Frustrating spins 1/2 on a rectified triangular prism

All 9 sites have spin s = 1/2. H = Σ J Sᵢ·Sⱼ over 18 bonds:
J = 1 on 1–3, 1–5, 2–3, 2–7, 3–4, 3–8, 4–5, 5–6, 5–9, 6–7, 7–8, 7–9
J = x on 1–2, 1–6, 2–6, 4–8, 4–9, 8–9
As x rises from 0, bound the first point x* at which the ground state's total spin changes.

Bounds are rounded outwards (lower ones down, upper ones up), and the intercepts and slopes of the states' lines are rounded up. Percentages come from the printed bounds.

Write H = A + xB. For x ≤ 0, Lieb–Mattis applies to the sublattices {1,2,4,6,8,9} and {3,5,7}, of spins 6×1/2 = 3 and 3×1/2 = 3/2, so S = 3/2. Let E be the lowest energy with S = 3/2, and F that of the other 4 sectors. Certified diagonalization (<0.1 s) gives, at x = 0:
S | multiplets | energy ≥ | slope ⟨B⟩ ≤
1/2 | 42 | −3.514 | −0.156
3/2 | 48 | −4.388 | 1.342
5/2 | 27 | −2.562 | 1.376
7/2 | 8 | −0.001 | 1.501
9/2 | 1 | 2.999 | 1.501

Split B into solvable pieces, with S(…) summing spins:
  0.5 S(1,2,6)² ≥ 0.5×(1/2)×(3/2) = 0.375; likewise S(4,8,9)²
Subtract the squares' s(s+1) terms, 3×0.75 = 2.25. So B ≥ 2×0.375 − 2.25 = −1.5. By Weyl, F ≥ −3.514 − 1.5x while E's state at x = 0 gives E ≤ −4.387 + 1.342x, so x* ≥ 0.873/2.842 ≥ 0.307.

E and F are concave, so they lie above their chords and below their states' lines ⟨A⟩ + x⟨B⟩. The spin holds while one of E's lines is under F's chords, and has changed once one of F's lines is under E's chords. A coarse scan first finds the spin changed at x = 1, so start there.
x = 1: E ≥ −3.213 with line −3.716 + 0.504x, and F ≥ −3.98 (S = 1/2) with line −2.723 − 1.256x.
  −4.387 + 1.342x minus F's chord is −0.873 at 0 and 0.935 at 1, so x* ≥ 1×0.873/1.808 ≥ 0.48.
  S = 1/2's line from x = 0, −3.513 − 0.156x, minus E's chord is 0.875 at 0 and −0.456 at 1, so x* ≤ 1×0.875/1.331 ≤ 0.66.
x = 0.6: E ≥ −3.617 with line −4.338 + 1.203x, and F ≥ −3.657 (S = 1/2) with line −3.418 − 0.397x.
  −4.338 + 1.203x minus F's chord is −0.824 at 0 and 0.0408 at 0.6, so x* ≥ 0.6×0.824/0.8648 ≥ 0.5716.
  −3.418 − 0.397x minus E's chord is 0.97 at 0 and −0.0392 at 0.6, so x* ≤ 0.6×0.97/1.0092 ≤ 0.5767.
x = 0.575: E ≥ −3.6467 with line −4.3441 + 1.2131x, and F ≥ −3.6469 (S = 1/2) with line −3.4332 − 0.3714x.
  −4.3441 + 1.2131x minus F's chord is −0.8301 at 0 and 0.0003325 at 0.575, so x* ≥ 0.575×0.8301/0.8304325 ≥ 0.5747.
  −3.4332 − 0.3714x minus E's chord is 0.9548 at 0 and −0.000055 at 0.575, so x* ≤ 0.575×0.9548/0.954855 ≤ 0.5750.

So 0.5747 ≤ x* ≤ 0.5750. The width is 0.052% of the lower end, and Weyl's bound reached 53% of that end. To first order in x, S = 1/2 would cross at (−3.514 + 4.388)/(1.342 + 0.156) ≈ 0.583. Classical spins start to cant near 0.500. Further diagonalization finds a ground state with S = 1/2 at x = 0.577, 1, 1.5, 2, 3, 5 and 10.